Lower bounds from smaller clusters, for p p K⁻ π⁻ π⁻

Five point charges move in continuous three-dimensional space, with H = Σ pᵢ²/2mᵢ + Σᵢ<ⱼ qᵢqⱼ/rᵢⱼ and ħ = 1. Particles 1 to 5 are p, p, K⁻, π⁻, π⁻, with charges +1, +1, −1, −1, −1 and masses 8.88, 8.88, 4.672, 1.321, 1.321 in muon masses, so that energies are in muonic hartree. Only Coulomb forces act, and nothing decays. E is the bottom of the spectrum, at zero total momentum, with identical particles symmetric in space. Labels such as 13 name groups of particles. Bound E by splitting H.

Bounds are rounded outwards (lower ones down, upper ones up). Gaps, and percentages of them, come from the printed numbers.

If H is split into pieces, E is at least the sum of their ground energies. An attraction −g/r with kinetic energy νk²/2, where the momentum k is conjugate to the separation, has the ground energy −g²/(2ν). An isolated pair has ν = 1/mᵢ + 1/mⱼ:
attracting pairs | g | ν | energy alone
13, 23 | 1 | 1/8.88 + 1/4.672 | −1.531
14, 15, 24, 25 | 1 | 1/8.88 + 1/1.321 | −0.5750

Drop the repulsions (12, 34, 35, 45) and divide each particle's kinetic energy equally among its attractions. Rounded down, the pairs get ν₁₃ = ν₂₃ = 0.1445; ν₁₄ = ν₁₅ = ν₂₄ = ν₂₅ = 0.4160, so E ≥ −½[2 × 1/0.1445 + 4 × 1/0.4160] ≥ −11.7282. Better, particle 1 gives all to 13; 2 gives all to 23; 3 gives 0.5 to 13 and 0.5 to 23; 4 gives 0.5 to 14 and 0.5 to 24; 5 gives 0.5 to 15 and 0.5 to 25. Then ν₁₃ = ν₂₃ = 0.2196; ν₁₄ = ν₁₅ = ν₂₄ = ν₂₅ = 0.3785, and E ≥ −½[2 × 1/0.2196 + 4 × 1/0.3785] ≥ −9.8378.

At zero total momentum p₁ can be eliminated, and any combination Σcₙpₙ with cⱼ − cᵢ = 1 (and c₁ = 0) is conjugate to the separation of i and j. A semidefinite program picks
k₁₃ = 0.569p₂ + p₃ + 0.372p₄ + 0.372p₅, ν₁₃ = 0.262
k₁₄ = 0.169p₂ + 0.11p₃ + p₄ + 0.114p₅, ν₁₄ = 0.482
k₁₅ = 0.169p₂ + 0.11p₃ + 0.114p₄ + p₅, ν₁₅ = 0.482
k₂₃ = −0.569p₂ + 0.431p₃ − 0.197p₄ − 0.197p₅, ν₂₃ = 0.262
k₂₄ = −0.169p₂ − 0.059p₃ + 0.831p₄ − 0.055p₅, ν₂₄ = 0.482
k₂₅ = −0.169p₂ − 0.059p₃ − 0.055p₄ + 0.831p₅, ν₂₅ = 0.482
To three decimals, Σνk² is 0.225p₂² + 0.326p₃² + 0.869p₄² + 0.869p₅² + 0.225p₂·p₃ + 0.225p₂·p₄ + 0.225p₂·p₅ + 0.224p₃·p₄ + 0.224p₃·p₅ + 0.225p₄·p₅, and twice the kinetic energy is 0.225p₂² + 0.327p₃² + 0.87p₄² + 0.87p₅² + 0.225p₂·p₃ + 0.225p₂·p₄ + 0.225p₂·p₅ + 0.225p₃·p₄ + 0.225p₃·p₅ + 0.225p₄·p₅. Unrounded, the latter minus the former is positive semidefinite. So E ≥ −½[2 × 1/0.262 + 4 × 1/0.482] ≥ −7.9662.

A triple can also keep part of a repulsion. Each takes a positive part of the kinetic form, which fixes its three ν (rounded here, with their shares of the isolated values; the rest of each is spent in triples that lack that pair). Its energy is at least inf (hφ)/φ for its Hamiltonian h and any φ > 0 (Barta). Here log φ is a polynomial of 255 terms in compactified distances, and Bernstein expansions verify the infimum. With optimized shares:
134 (and likewise 135, 234, 235): potential −0.245/r₁₃ − 0.49/r₁₄ + 0.5/r₃₄, with ν₁₃ = 0.07201 (22%), ν₁₄ = 0.28805 (33%), ν₃₄ = 0.07201 (7.4%). Its pair 13 alone would have −0.4168, and the triple is above −0.42108.
145 (and likewise 245): potential −0.35/r₁₄ − 0.35/r₁₅ + 0.5/r₄₅, with ν₁₄ = 0.1995 (23%), ν₁₅ = 0.1995 (23%), ν₄₅ = 0.1187 (7.8%). Its pair 14 alone would have −0.3070, and the triple is above −0.30758.
123: potential −0.51/r₁₃ − 0.51/r₂₃ + 0.62/r₁₂, with ν₁₃ = 0.1692 (52%), ν₂₃ = 0.1692 (52%), ν₁₂ = 0.0009 (0.40%). Its pair 13 alone would have −0.7686, and the triple is above −0.77306.
124 (and likewise 125): potential −0.16/r₁₄ − 0.16/r₂₄ + 0.19/r₁₂, with ν₁₄ = 0.1258 (14%), ν₂₄ = 0.1258 (14%), ν₁₂ < 0.0001. Its pair 14 alone would have −0.1017, and the triple is above −0.10580.
So E ≥ −4 × 0.42108 − 2 × 0.30758 − 0.77306 − 2 × 0.10580 ≥ −3.2842.

From above, 300 correlated Gaussians give E ≤ −2.2389, in ball arithmetic. Relative to that energy:
pieces | E ≥ | gap | seconds
pairs, equal shares | −11.7282 | 424% | –
pairs, tuned shares | −9.8378 | 339% | –
pairs, mixed momenta | −7.9662 | 256% | 0.02
triples | −3.2842 | 47% | 74
Thus −3.2842 ≤ E ≤ −2.2389, from the row for triples. Triples close 82% of the gap that pairs leave.

The rest is uncertified. The triples' own trial energies add up to −3.2586, so up to about 2.4% of their gap comes from bounding them, and the rest from the splitting. With the repulsions dropped, the best triples would give about −7.68. In the Gaussian state the repulsion is 1.09 (12), 1.24 (34, 35) and 0.374 (45), or 47% of the pairs' gap of 5.7273. Each triple's mean in that state exceeds its bound. The last column is the loss, relative to |E|, of the best splitting without that triple and its copies.
triple | mean | excess, over all copies | loss without it
134 (×4) | −0.30480 | 0.46512 | 53%
145 (×2) | −0.17547 | 0.26422 | 11%
123 | −0.71607 | 0.05699 | 33%
124 (×2) | 0.02362 | 0.25884 | 7.9%

The relaxations' optimal ⟨1/r⟩, beside the Gaussian state's:
pairs | coupling | pairs' optimum | triples' optimum | Gaussians
12 | +1 | dropped | 0.38 | 1.09
13, 23 | −1 | 3.82 | 1.7 | 2.15
14, 15, 24, 25 | −1 | 2.07 | 0.88 | 0.719
34, 35 | +1 | dropped | 0.043 | 0.618
45 | +1 | dropped | under 0.01 | 0.374